A Landau-level droplet of ten spin-polarized fermions at L = 51 with Coulomb repulsion: bounds from smaller clusters

Ten spin-polarized fermions in the plane are restricted to one Landau level, with orbitals of angular momentum 0, 1, 2, … and total angular momentum L = 51, which leaves 11 states. A pair of relative angular momentum m (odd) has the energy V_m = (2m − 1)!!/(2m)!!, which is 1/r in the lowest level, scaled. Bound the least interaction energy E.

Bounds are rounded outwards (lower ones down, upper ones up), the certificate's constant down, and the first term of each S(x) up. Gaps come from the printed numbers.

The energy is Σ V_m n_m, where n_m ≥ 0 is the mean number of pairs with that m, so conditions on the n_m bound it from below. The m of the 45 pairs sum to 10/2 times the part of L that isn't in the centre of mass, so Σ m n_m ≤ 10·51/2 = 255, a mean m ≤ 17/3. The optimum, on the convex hull of V_m, is n₅ = 30 and n₇ = 15, with V₅ = 63/256 and V₇ = 429/2048, so E ≥ 30·(63/256) + 15·(429/2048) → 10.52.

The guiding-centre structure factor at wave number √x is a mean square. Averaged over directions, that says S(x) = 5 exp(x/2) + Σ n_m L_m(x) ≥ 0, with Laguerre's L_m. With the first term rounded up, that optimum has S(0.6) ≈ 6.75 + 30·(−0.534) + 15·(−0.504) ≈ −16.8. Imposing it at 19 points up to x = 5 gives 12.93, at n₁ ≈ 7.70, n₃ ≈ 17.52, n₇ ≈ 8.39, n₉ ≈ 3.02 and n₁₃ ≈ 8.37 (rounded afterwards). The rounded certificate is V_m ≥ 0.4624 − 0.0238 m + 0.212 L_m(0.6) + 0.0158 L_m(1.5) + 0.0162 L_m(2) for m = 1, 3, …, 51, so E ≥ 45·0.4624 − 0.0238·255 − 0.212·6.75 − 0.0158·10.59 − 0.0162·13.6 ≥ 12.92. The unrounded certificate, which isn't printed, proves the stronger 12.93.

Clusters give another bound. Let e_k(M) be the least energy of k particles with angular momentum M. Any k of the ten have the same energy per pair as the whole, and a mean internal M ≤ 51(k − 1)/9, so the lower convex hull of e_k over all M ≤ 51 bounds that energy. Only M near the mean are listed, but the hull also takes in the others, bounded by diagonalization or by the hull for k − 1.
k = 3, mean M ≤ 34/3: for M = 7 to 16, e₃ ≥ 1.0056, 0.9651, 0.8085, 0.8085, 0.7785, 0.6986, 0.6986, 0.6823, 0.6234, 0.6234. The hull rests on M = 9 and 12, so E ≥ (45/3)·[(2/9)·0.8085 + (7/9)·0.6986] ≥ 10.84.
k = 4, mean M ≤ 17: for M = 12 to 22, e₄ ≥ 1.9015, 1.8523, 1.6933, 1.6933, 1.6519, 1.6131, 1.4733, 1.4733, 1.4423, 1.4038, 1.3289. The hull rests on M = 14 and 18, so E ≥ (45/6)·[(1/4)·1.6933 + (3/4)·1.4733] ≥ 11.46.
k = 5, mean M ≤ 68/3: for M = 18 to 27, e₅ ≥ 3.0363, 3.0052, 2.8624, 2.8624, 2.7417, 2.7221, 2.6774, 2.5357, 2.5227, 2.4924. The hull rests on M = 20 and 25, so E ≥ (45/10)·[(7/15)·2.8624 + (8/15)·2.5357] ≥ 12.09.
k = 6, mean M ≤ 85/3: for M = 24 to 33, e₆ ≥ 4.576, 4.4249, 4.4093, 4.2807, 4.2807, 4.1642, 4.0251, 4.02, 3.9824, 3.8574. The hull rests on M = 25 and 30, so E ≥ (45/15)·[(1/3)·4.4249 + (2/3)·4.0251] ≥ 12.47.

From above, the best single configuration, in the orbitals 0, 1, 2, 3, 5, 6, 7, 8, 9, 10, has n₁, n₃, …, n₁₅ ≈ 11.69, 9.16, 7.08, 5.25, 3.89, 2.94, 2.07, 1.65 and, from all its unrounded n_m, E ≤ 13.50. Diagonalization gives 11.22, 9.44, 7.36, 5.20, 3.70, 2.93, 2.25, 1.56 and E ≤ 13.40.
bound | largest matrix | E ≥ | gap/13.40 | time
pairs | 1 | 10.52 | 21% | –
pairs and S(x) | 1 | 12.93 | 3.5% | 20 ms
k = 3 | 21 | 10.84 | 19% | 10 ms
k = 4 | 84 | 11.46 | 14% | 30 ms
k = 5 | 333 | 12.09 | 9.8% | 0.1 s
k = 6 | 1206 | 12.47 | 6.9% | 2 s

For L = 48 to 53, the best of these methods, rerun at each L (reaching k = 8, 8, 8, 6, 6 and 6, with clusters capped at 1,600 states), put E in [13.41, 13.82], [13.28, 13.67], [13.16, 13.53], [12.93, 13.40], [12.81, 13.27], [12.70, 13.14].